Temple and Lehmann bounds for a sum of two powers in the p wave

In the continuum in three dimensions, H = −∇² + V(r) (ħ = 1, mass ½), with V(r) = r^(5/2) + 15r. Bound the lowest level E with ℓ = 1, using N-term polynomials in r times r² e^(−3r) or in r² times r² e^(−1.5r²) as reduced radial functions. Errors are relative to the kinetic energy.

Bounds are rounded outwards (lower ones down, upper ones up), and Temple's parameter ρ is rounded down. Errors and the gap come from the printed numbers.

Temple's bound, E ≥ ⟨H⟩ − σ²/(ρ − ⟨H⟩) with σ² = ⟨H²⟩ − ⟨H⟩², follows from (H − E)(H − ρ) ≥ 0. It needs a ρ above ⟨H⟩ and no higher than the rest of this sector's spectrum. Interval arithmetic shows V + 2/r² ≥ 67.896 + 0.301644/sinh²(0.42r) − 61.641216 sech²(0.42r). That Pöschl–Teller potential, a constant plus α²s(s − 1)/sinh²(αr) − α²b(b + 1) sech²(αr) with α = 0.42, s = 1.9 and b = 18.2, adds −α²(b − s − 2n)² to that constant for n nodes. It therefore has its second level at 67.896 − (0.42·14.3)² ≈ 31.82, so take ρ = 31.8. For reference, node counting gives 21.3450251 < E < 21.3450252, with a kinetic energy near 7.54. The tables give the N-term Ritz upper bound, that state's variance and Temple bound, and Lehmann's lower bound. Brackets give errors from the middle of the node count's interval.

For u = r² e^(−3r), Hu/u = 12/r − 9 + 15r + r^(5/2). ⟨1/r⟩ = 3/2 = 1.5, ⟨r⟩ = 5/6 ≈ 0.833333 and ⟨r^(5/2)⟩ = 5005√6 √π/24576 ≈ 0.884186, so ⟨H⟩ ≈ 22.3842. The square is 144/r² − 216/r + 441 − 270r + 24r^(3/2) + 225r² − 18r^(5/2) + 30r^(7/2) + r⁵, so ⟨H²⟩ ≈ 432.000 − 324.000 + 441.000 − 225.000 + 19.588 + 187.500 − 15.915 + 33.157 + 1.944 ≈ 550.274 and σ² ≈ 49.222. Temple subtracts 49.222/9.4158 ≈ 5.228.
With u normalized and ru added, the matrices of 1, H and H² are S ≈ [[1, 0.833333], [0.833333, 0.833333]], H ≈ [[22.3842, 18.1052], [18.1052, 19.6491]] and G ≈ [[550.274, 393.83], [393.83, 489.512]]. From the unrounded entries, Ritz's equation is λ² − 58.5157λ + 806.610 ≈ 0. Lehmann's bound, the best Temple bound in the span, is the root below ρ of det(G − ρH − λ(H − ρS)), here λ² − 112.881λ + 1883.00 ≈ 0.
N | Ritz | its σ² | its Temple bound | Lehmann
1 | 22.39 (14%) | 49.22 | 17.15 (56%) | 17.15 (56%)
2 | 22.23 (12%) | 30.9 | 19.00 (31%) | 20.34 (13%)
3 | 21.46 (1.5%) | 4.04 | 21.06 (3.8%) | 21.18 (2.2%)
4 | 21.396 (0.68%) | 5.46 | 20.87 (6.3%) | 21.18 (2.2%)
6 | 21.3490 (0.053%) | 0.272 | 21.322 (0.31%) | 21.3351 (0.13%)
8 | 21.34613 (0.015%) | 0.1795 | 21.328 (0.23%) | 21.3403 (0.063%)
At N = 8 (0.1 s), the Ritz state's innermost 1% of probability carries 63% of σ², and its outermost 1% carries 22%.

For u = r² e^(−1.5r²), Hu/u = 15 + 15r − 9r² + r^(5/2). ⟨r⟩ = 8√3/(9√π) ≈ 0.8686267, ⟨r²⟩ = 5/6 ≈ 0.8333333 and ⟨r^(5/2)⟩ ≈ 0.8427098, so ⟨H⟩ ≈ 21.37211. The square is 225 + 450r − 45r² + 30r^(5/2) − 270r³ + 30r^(7/2) + 81r⁴ − 18r^(9/2) + r⁵, so ⟨H²⟩ ≈ 225.000000 + 390.882010 − 37.500000 + 25.281293 − 234.529206 + 27.341342 + 78.750000 − 18.960970 + 1.158169 ≈ 457.42264 and σ² ≈ 0.65555. Temple subtracts 0.65555/10.428 ≈ 0.06286.
Adding r²u gives S ≈ [[1, 0.833333], [0.833333, 0.972222]], H ≈ [[21.3721, 17.8328], [17.8328, 23.8321]] and G ≈ [[457.423, 382.568], [382.568, 609.14]]. From the unrounded entries, Ritz's equation is λ² − 53.60109λ + 688.7994 ≈ 0. Lehmann's is λ² − 59.01169λ + 803.4359 ≈ 0.
N | Ritz | its σ² | its Temple bound | Lehmann
1 | 21.3722 (0.36%) | 0.656 | 21.309 (0.48%) | 21.309 (0.48%)
2 | 21.372 (0.36%) | 0.651 | 21.309 (0.48%) | 21.310 (0.46%)
3 | 21.3479 (0.038%) | 0.122 | 21.3362 (0.12%) | 21.3389 (0.081%)
4 | 21.34622 (0.016%) | 0.0633 | 21.3401 (0.065%) | 21.3404 (0.061%)
6 | 21.34521 (0.0025%) | 0.0153 | 21.3437 (0.018%) | 21.3437 (0.018%)
8 | 21.345074 (0.00065%) | 0.00547 | 21.34455 (0.0063%) | 21.34455 (0.0063%)
At N = 8 (0.2 s), the Ritz state's innermost 1% of probability carries 49% of σ², and its outermost 1% carries 11%. The node count's ρ = 32 would take Lehmann's bound to 21.34457 (0.0060%).

With ρ = 31.8, the tables give at best 21.34455 ≤ E ≤ 21.345074, a gap of 0.0069%.